Weighted cluster bounds for the extended Hubbard model on the diamond lattice at n = 1

Spin-½ electrons move on an infinite three-dimensional lattice with sites A and B in each cell. Each cell's bonds, with the far end's cell offset in brackets, are A–B, B–A(1,0,0), B–A(0,1,0), B–A(0,0,1). Each site has four bonds.

  H = Σ_bonds [−t T_ij + V q_i q_j] + Σ_sites (U/2) q_i²,

with T_ij = Σ_σ (c†_iσ c_jσ + h.c.) and q_i = n_i − 1. Here t = 1, V = 3 and U = 6. There is n = 1 electron per site, and e is the ground-state energy per site. How well do clusters of 2 to 8 sites bound e from below?

Bounds are rounded outwards (lower ones down, upper ones up), and levels are rounded down unless marked “about”; a tiny safety margin can shift even round values. Unless stated otherwise, gaps and percentages come from the printed numbers.

Single bonds. Sharing each site's terms equally among its bonds writes H as a sum of two-site operators h.
  4 per cell: h = −T_12 + 3 q_1 q_2 + 0.75(q_1² + q_2²). Its covalent and even ionic singlets form [[0, −2], [−2, −1.5]]. With N = 0 to 4 electrons the lowest levels are 4.5, −0.25, −0.75 − 0.25√73 ≥ −2.8861, −0.25 and 4.5.
The minima add, so e ≥ 4 × (−2.8861)/2 = −5.7722.

Upper bounds come from trial states. Uncorrelated sites, filled at random so as to minimize just the on-site terms, have energy 0. A Hartree–Fock state (densities that differ by up to 1.93 on equivalent sites) gives e ≤ −3.2621. Separate rods holding 3/4 of the bonds, in matrix-product states of bond dimension 20, give e ≤ −3.1487. A gap is the distance from a lower bound to −3.2621, relative to the energy 3.2621 gained over the uncorrelated sites.

Anderson's clusters. Averaging a ground state over the lattice's symmetries keeps its energy and gives equivalent terms equal means. All sites are equivalent. So if a cluster operator h has the same total coefficient, for each type of term, as one cell of H, then 2e = ⟨h⟩, which is at least the lowest level λ of h over all sectors of particle number and Sᶻ. Particle–hole symmetry makes a chemical potential unnecessary. A cluster's means refer to the lowest state of h, or to a mixture if there are several. The table gives the lower bound on e when each total is shared equally, and when the shares are optimized. Sites are named by position, so B100 is site B of cell (1,0,0).
row | sites | shape | bonds | largest sector | equal weights | optimized | gap | seconds
(a) | A000 B000 A001 | path | 2 | 9 | −3.9415 | −3.8281 | 17% | 0.1
(b) | A000 B000 A001 A010 | star | 3 | 36 | −3.5661 | −3.4355 | 5.3% | <0.1
(c) | A000 B000 A001 A010 A100 | star | 4 | 100 | −3.4027 | −3.2943 | 0.99% | 0.1
(d) | B000 A001 B001 A010 B010 A011 | 6-ring | 6 | 400 | −3.6677 | −3.6677 | 12% | 0.1
(e) | A000 B000 A001 B001 A010 A100 | tree | 5 | 400 | −3.5319 | −3.2901 | 0.86% | 0.8
(f) | A001 B001 B010 A011 B100 A101 A110 | 6-ring, one dangling site | 7 | 1225 | −3.5889 | −3.4194 | 4.8% | 3
(g) | A001 B001 A002 B010 A011 B011 A101 | tree | 6 | 1225 | −3.4527 | −3.2843 | 0.68% | 2
(h) | B000 A001 B001 A010 B010 B100 A101 A110 | 8-ring | 8 | 4900 | −3.6479 | −3.6479 | 12% | 2
(i) | A011 B011 A012 A021 B101 B110 A111 B111 | tree | 7 | 4900 | −3.3886 | −3.2729 | 0.33% | 6
With equal weights (d), (e), (f), (g) and (h) each lose to some smaller cluster. Optimized, (c) with 5 sites beats every equal-weight row. At equal size, optimized (e) beats (d), (g) beats (f) and (i) beats (h) despite having fewer bonds.

Number the sites as listed, from 1. Row (a) has bonds 12 23. Its optimized weights round to
  h = −4(T_12 + T_23)/2 + 8.02(q_1² + q_3²)/2 − 2.02 q_2² + 12(q_1 q_2 + q_2 q_3)/2.
With 0, 1, 2, … electrons the lowest levels are about 18.00, 5.18, −7.656, −7.655, −7.656, 5.18, 18.00. The proved minimum gives e ≥ −7.6562/2 = −3.8281.

Row (c) has bonds 12 23 24 25. Its optimized weights round to
  h = −4(T_12 + T_23 + T_24 + T_25)/4 + 10.07(q_1² + q_3² + q_4² + q_5²)/4 − 4.07 q_2² + 12(q_1 q_2 + q_2 q_3 + q_2 q_4 + q_2 q_5)/4.
The levels are about 18.00, 8.94, −6.589, −6.25, −6.15, −6.587, −6.15, −6.25, −6.589, 8.94, 18.00. The proved minimum gives e ≥ −6.5887/2 ≥ −3.2944. A separate certificate, not shown, has less rounded coefficients, and its own minimum over all particle numbers gives −3.2943.

Row (e) has bonds 12 23 25 26 34. Its optimized weights round to
  h = −3.06(T_12 + T_25 + T_26)/3 − 0.87 T_23 − 0.07 T_34 + 6.48(q_1² + q_5² + q_6²)/3 − 4.05 q_2² + 3.58 q_3² − 0.01 q_4² + 7.32(q_1 q_2 + q_2 q_5 + q_2 q_6)/3 + 4.68 q_2 q_3.
The levels are about 18.00, 8.68, −6.569, −6.565, −6.580, −6.575, −6.579, −6.575, −6.580, −6.565, −6.569, 8.68, 18.00. The proved minimum gives e ≥ −6.5803/2 ≥ −3.2902. A separate certificate with less rounded coefficients gives −3.2901.

Row (i) has bonds 12 23 24 27 57 67 78. In its certificate, h is the sum over rows of the coefficient times the average of the operators.
operators | equal share | mean at equal shares (uncertified) | optimized coefficient, rounded
T_ij, total −4:
  T_12, T_23, T_24, T_57, T_67, T_78 | 6/7 | 0.41 | −3.27
  T_27 | 1/7 | 0.20 | −0.73
q_i², total 6:
  q_1², q_3², q_4², q_5², q_6², q_8² | 3/4 | 0.98 | 4.81
  q_2², q_7² | 1/4 | 0.93 | 1.19
q_i q_j, total 12:
  q_1 q_2, q_2 q_3, q_2 q_4, q_5 q_7, q_6 q_7, q_7 q_8 | 6/7 | −0.93 | 5.16
  q_2 q_7 | 1/7 | −0.87 | 6.84
The levels are about 18.00, 7.16, −1.42, −3.15, −4.78, −6.31, −6.49, −6.517, −6.547, −6.517, −6.49, −6.31, −4.78, −3.15, −1.42, 7.16, 18.00. The proved minimum gives e ≥ −6.5471/2 ≥ −3.2736. A separate certificate with less rounded coefficients gives −3.2729. Equal weights let ⟨T_12⟩ exceed ⟨T_27⟩ by 0.21, and the optimum brings both to about 0.28.

Reweighting (i) gains 0.1157, or 91% of its gap at equal weights. By the unrounded bounds of separate runs, reweighting only q_i q_j gives 98% of that gain, only q_i² gives 75% and only T_ij gives 20%. Reweighting all but q_i q_j gives 95%, all but q_i² gives over 99% and all but T_ij gives 99%.

The gap 0.0108 of (i) splits among the terms of H by the difference of their uncertified means:
term | coefficient per site | mean in the bound | in the best trial state | part of the gap
T_ij | −2 | 0.28065 | 0.25833 | 0.04464
q_i² | 3 | 0.96039 | 0.96615 | 0.01728
q_i q_j | 6 | −0.93212 | −0.94065 | −0.05118
These approximate parts add up to 0.01074.

Result: −3.2729 ≤ e ≤ −3.2621, a gap of 0.33%. The lower bound comes from the separate certificate for row (i).